Delsarte–Yudin and Cohn–Woo three-point bounds for 24 particles on the sphere S³ with the logarithmic repulsion −ln r

N = 24 classical particles lie on the unit sphere in ℝ⁴, and r is the chord between two. The energy E sums −ln r over all 276 pairs, and E₀ is its minimum.

Bounds are rounded outwards (lower ones down, upper ones up). The percentages that pairs and triples leave or close come from the printed bounds.

With t = x·y = 1 − r²/2, a pair has f(t) = −½ ln(2 − 2t). The zonal polynomials of S³ are P₁ = t, P₂ = (4t² − 1)/3, P₃ = 2t³ − t, P₄ = (16t⁴ − 12t² + 1)/5, P₅ = (16t⁵ − 16t³ + 3t)/3, P₆ = (64t⁶ − 80t⁴ + 24t² − 1)/7, … By the addition theorem, each structure factor S_k = 1 + (1/12) Σ_pairs P_k(t) is a sum of squares. For h = Σ c_k P_k,
E = 288 c₀ − 12 h(1) + Σ_pairs (f − h) + 12 Σ_(k≥1) c_k S_k,
so E₀ ≥ 288 c₀ − 12 h(1) if h ≤ f and c₁, c₂, … ≥ 0.

Where should h touch f? The uniform moments are ⟨t^j⟩ = 0, 1/4, 0, 1/8, 0, 5/64, … If S₁ to S_m vanished, a particle's 23 partners would have Σ t^j = 24⟨t^j⟩ − 1 = −1, 5, −1, 2, −1, 7/8, … up to j = m. Rule m, the Gauss or Radau quadrature for these sums, puts w partners at each root t of a polynomial. As f's derivatives are nonnegative, its Hermite interpolant there is an h ≤ f. Each has c_k ≥ 0, and proves E₀ ≥ 12 Σ w f. The last column is the rule's own 1 + Σ w P_(m+1)(t), which no real configuration can make negative. All entries are calculated from the unrounded t and w.
m | polynomial | t (w) | f(t) | lower bound | S_(m+1)
1 | 23t + 1 | −1/23 (23) | −0.3679 | −101.6 | −6.6
2 | (t + 1)(11t − 2) | −1 (4.38), 2/11 (18.62) | −0.6931, −0.2462 | −91.48 | −6.5
3 | 19t² + 3t − 4 | −0.545 (10.62), 0.387 (12.38) | −0.5639, −0.1022 | −87.07 | −2.5
4 | (t + 1)(12t² − t − 2) | −1 (1.36), −0.369 (11.47), 0.452 (10.16) | −0.6931, −0.5035, −0.04580 | −86.252 | −1.3
5 | 10t³ + 6t² − 3t − 1 | −0.817 (3.32), −0.258 (10.42), 0.475 (9.26) | −0.6453, −0.4612, −0.02444 | −86.0862 | 2.1
At m = 6, the rule has a root outside (−1, 1). Rule 5 has S₇ = 3.8, S₈ = −0.58, S₉ = −0.49, S₁₀ = 1.5, S₁₁ = 0.88. Imposing S_k ≥ 0 up to k = 20 gives −86.0730.

For an explicit h of degree 5, round the nodes to −0.8, −0.8, −0.3, −0.3, 0.5, 0.5 (doubled where h is tangent). Calculated unrounded and shown to 6 decimals, f's divided differences are
order 0: −0.640467, −0.640467, −0.477756, −0.477756, 0, 0
order 1: 0.277778, 0.325422, 0.384615, 0.597195, 1
order 2: 0.095289, 0.118386, 0.265724, 0.503507
order 3: 0.046193, 0.113337, 0.297228
order 4: 0.051649, 0.141455
order 5: 0.069081
h = −0.640467 + 0.277778(t + 0.8) + 0.095289(t + 0.8)² + 0.046193(t + 0.8)²(t + 0.3) + 0.051649(t + 0.8)²(t + 0.3)² + 0.069081(t + 0.8)²(t + 0.3)²(t − 0.5)
= −0.347405 + 0.494989t + 0.248445t² + 0.200579t³ + 0.169087t⁴ + 0.069081t⁵
= −0.264158 + 0.616867 P₁ + 0.281445 P₂ + 0.13483 P₃ + 0.05284 P₄ + 0.012953 P₅.
Here f − h = (t + 0.8)²(t + 0.3)²(t − 0.5)² f⁽⁶⁾(ξ)/720 ≥ 0, h(1) = 0.834777 and E₀ ≥ −86.095.

Could real particles follow rule 5? Call its shells A, B, C. The polynomials ℓ_a = Σ ℓ_ak P_k that are 1 on shell a and 0 on the others are 0.1765 − 0.3005 P₁ + 1.0368 P₂, 0.337 − 0.835 P₁ − 1.8291 P₂, 0.4865 + 1.1355 P₁ + 0.7922 P₂. Sums of their products would be uniform averages, so a pair in shell c, at t, would carry 24 Σ ℓ_ak ℓ_bk P_k(t)/n_k − ℓ_a(1)δ_bc − ℓ_b(1)δ_ac triangles with the other sides a and b, where n_k = 1, 4, 9 counts harmonics. The table uses the unrounded t and ℓ, and takes each triangle on one of its sides.
ab on c | Gram determinant | count
AA on A | −2.096 | 0.077
AB on A | −0.747 | −0.295
AC on A | 0.073 | 2.54
BB on A | 0.091 | 4.28
BC on A | 0.24 | 6.431
CC on A | −0.488 | 0.29
BB on B | 0.767 | 4.118
BC on B | 0.705 | 3.933
CC on B | 0.366 | 3.278
CC on C | 0.538 | 4.471
The count is negative for AB on A. The count is positive, although a negative determinant forbids the triangle, for AA on A and CC on A.

For three distinct particles x, y, z let u = x·y, v = x·z, p = y·z − uv and q = (1 − u²)(1 − v²). The zonal polynomials of the azimuths about x become Q₀ = 1, Q₁ = p, Q₂ = (3p² − q)/2, Q₃ = (5p³ − 3pq)/2, Q₄ = (35p⁴ − 30p²q + 3q²)/8, Q₅ = (63p⁵ − 70p³q + 15pq²)/8, … Averaged over triples, M_k[i, j] = 22⟨u^i v^j Q_k⟩ + ⟨u^(i+j) (1 − u²)^k⟩ is positive semidefinite, by the same addition theorem, and the Gram determinant requires q ≥ p². A semidefinite program adds this up to total degree D, and interval arithmetic verifies its bound.
D | moments | nearest shells t (w) with w > 0.06, uncertified | lower bound | seconds
10 | 66 | …, −0.88 (1.9), −0.5 (4.5), −0.17 (7.5), 0.48 (8.8), 0.58 (0.2) | −86.0610 | 0.5
12 | 101 | …, −0.54 (3.7), −0.22 (7.6), 0.06 (0.9), 0.45 (6), 0.53 (3) | −86.0401 | 1.1
14 | 146 | …, −0.39 (4.3), −0.15 (5.7), 0.38 (2.1), 0.5 (6.9), 0.62 (0.2) | −86.0309 | 4.0
16 | 203 | …, −0.5 (4.1), −0.23 (5.7), −0.05 (2), 0.44 (6.3), 0.55 (2.8) | −86.0206 | 37

The best of 1000 numerical descents has, numerically, the same distances around every particle. Its pairs lie at t = −1 (×12), −1/2 (×96), 0 (×72), 1/2 (×96), where f = −0.6931, −0.5493, −0.3466, 0. Its verified energy gives −86.0206 ≤ E₀ ≤ −86.0044. Random positions average −69.00, so the correlation energy (the amount that the upper bound saves) is 17.00. Pairs alone leave 0.40% of the correlation energy. Triples close 17.5% of that at D = 10, 48.0% at D = 12, 61.4% at D = 14 and 76.4% at D = 16, leaving 0.095%.

At D = 12 the gain over pairs (uncertified) falls to 94% without M₀, 3% without M₁, 39% without M₂, 63% without M₃ and 92% without M₄. It stays above 95% without any one of q ≥ p² and M₅. These tests don't cover the other constraints. At D = 16, S₁ to S₉ are 0, 0.00061, 0, 0.0028, 0.057, 2.6, 2.3, 0.39, 0.22 in the relaxed optimum (where 0 means under 10⁻⁴) and 0, 0, 0, 0, 0, 3.4, 0, 2.7, 0 in the trial. On the trial, the certificate's slack comes from M₄ (43%), penalized triangles (38%), M₆ (10%), M₀ (9%) and smaller terms (under 1%). No pair's slack can exceed the gap, so interval bounds on it show that a ground state has every r ≥ 0.38.